The magnetization curve of the spin-(3/2, ½) XXZ chain

Each cell n ∈ ℤ has spins aₙ and bₙ of lengths 3/2 and ½ (ħ = 1), and

H = H₀ − h Sᶻ_total, with H₀ = Σₙ [aˣₙbˣₙ + aʸₙbʸₙ + bˣₙaˣₙ₊₁ + bʸₙaʸₙ₊₁ + 3 (aᶻₙbᶻₙ + bᶻₙaᶻₙ₊₁)].

Bound M, the ground state's Sᶻ per cell, for h ≥ 0.

Bounds on energies, M and h are rounded outwards (lower ones down, upper ones up). Widths come from the printed bounds.

Let e(h) be the ground-state energy per cell. At h = 8.25, the translates of

K = 0.5 (aˣ₂bˣ₂ + aʸ₂bʸ₂) + 0.5 (aˣ₃bˣ₃ + aʸ₃bʸ₃) + 0.5 (bˣ₁aˣ₂ + bʸ₁aʸ₂) + 0.5 (bˣ₂aˣ₃ + bʸ₂aʸ₃) + 2 aᶻ₂bᶻ₂ + aᶻ₃bᶻ₃ + bᶻ₁aᶻ₂ + 2 bᶻ₂aᶻ₃ − 4.125 aᶻ₂ − 4.125 aᶻ₃ − 1.5 bᶻ₁ − 5.25 bᶻ₂ − 1.5 bᶻ₃

add up to H. The lowest sectors of K begin at −12.91635 for total Sᶻ = 3/2 (20 states), −12.896 for 5/2 (12), −12.865 for 7/2 (5) and −12 for 9/2 (1). So e(8.25) ≥ −12.91635.

Below, L ≤ e comes in the same way from clusters of up to seven spins, with the best added operator that cancels between translates. These are separate certificates, which are not printed, and L(8.25) = −12.91569 improves on the bound from K. A matrix-product state with ⟨H₀⟩ ≤ ε and magnetization m (both rounded safely) gives e ≤ U = ε − hm, rounded up. Reversing all spins shows that M ≥ 0 for h > 0. A ground state at h is a trial state at h′, so (h′ − h)M ≤ U(h) − L(h′), and the best h′ on each side gives the last column. A cluster certificate proves M = 2 for h > 9.465.

h | ε | m | U | L | proved M
0 | −4.66568 | 1 | −4.66568 | −4.66569 | within ±1.01
0.75 | −4.66568 | 1 | −5.41568 | −5.41569 | 0.99998 to 1.00001
1.5 | −4.66568 | 1 | −6.16568 | −6.16569 | 0.99999 to 1.00001
2.25 | −4.66568 | 1 | −6.91568 | −6.91569 | 0.99999 to 1.00001
3 | −4.66568 | 1 | −7.66568 | −7.66569 | 0.99999 to 1.00001
3.75 | −4.66568 | 1 | −8.41568 | −8.41569 | 0.99999 to 1.00001
4.5 | −4.66568 | 1 | −9.16568 | −9.16569 | 0.99999 to 1.00001
5.25 | −4.66568 | 1 | −9.91568 | −9.91569 | 0.99999 to 1.00001
6 | −4.66568 | 1 | −10.66568 | −10.66569 | 0.99999 to 1.00001
6.75 | −4.66568 | 1 | −11.41568 | −11.41569 | 0.99999 to 1.00001
7.5 | −4.66568 | 1 | −12.16568 | −12.16569 | 0.99999 to 1.00002
8.25 | −4.66568 | 1 | −12.91568 | −12.91569 | 0.999 to 1.051
9 | −1.7602 | 1.3263 | −13.6969 | −13.7032 | 1.04 to 1.74
9.75 | 4.5 | 2 | −15 | −15 | 2

The trial energy −4.66568 − h exceeds L(0) by at most 0.00001 and L(8.25) by at most 0.00001, so 1 − 0.00001/h ≤ M ≤ 1 + 0.00001/(8.25 − h) in between. For 2.0625 ≤ h ≤ 6.1875, this keeps M within 0.99999 to 1.00001, where 1 is 1/2 of saturation. The trial state at h = 0 has, averaged over n, ⟨aᶻₙ⟩ = 1.482, ⟨bᶻₙ⟩ = −0.482, ⟨aˣₙbˣₙ + aʸₙbʸₙ⟩ = −0.165, ⟨bˣₙaˣₙ₊₁ + bʸₙaʸₙ₊₁⟩ = −0.165, ⟨aᶻₙbᶻₙ⟩ = −0.723 and ⟨bᶻₙaᶻₙ₊₁⟩ = −0.723.

At h = 4.5, the rows 0 and 8.25 give (−4.66569 + 9.16568)/4.5 ≤ M ≤ (−9.16568 + 12.91569)/3.75. That interval depends on the cluster (a run of sites in the order a₁, b₁, a₂, …) as follows. The row b₁…b₃ beats the −12.91635 of K on the same cluster, because K has only simple weights and no other added operator.

best of up to three clusters of each length, by the sum of both L | L(0) | L(8.25) | M(4.5) | width, as a part of saturation | time
b₁a₂b₂ | −4.853 | −12.924 | 0.958 to 1.003 | 2.3% | 0.06 s
a₁…b₂ | −4.668 | −12.918 | 0.9994 to 1.0007 | 0.065% | 0.2 s
b₁…b₃ | −4.66583 | −12.91583 | 0.99996 to 1.00004 | 0.0040% | 0.3 s
a₁…b₃ | −4.66573 | −12.91573 | 0.99998 to 1.00002 | 0.0020% | 1 s
first table (up to 7 spins) | −4.66569 | −12.91569 | 0.99999 to 1.00001 | 0.0010% | 6 s

The rounded table can't prove an exactly flat plateau, but it limits how wide one can be. A state of magnetization M has ⟨H₀⟩ ≥ L + hM for every row of the first table. To be a ground state it must lie at or below every trial energy, which is possible only between the fields listed here for chosen values of M.

M | ⟨H₀⟩ ≥ | lowest h | highest h
0 | −4.66569 | 0 | (−4.66568 + 4.66569)/1 ≤ 0.01
1 | −4.66569 | 0 | (−1.7602 + 4.66569)/(1.3263 − 1) ≤ 8.91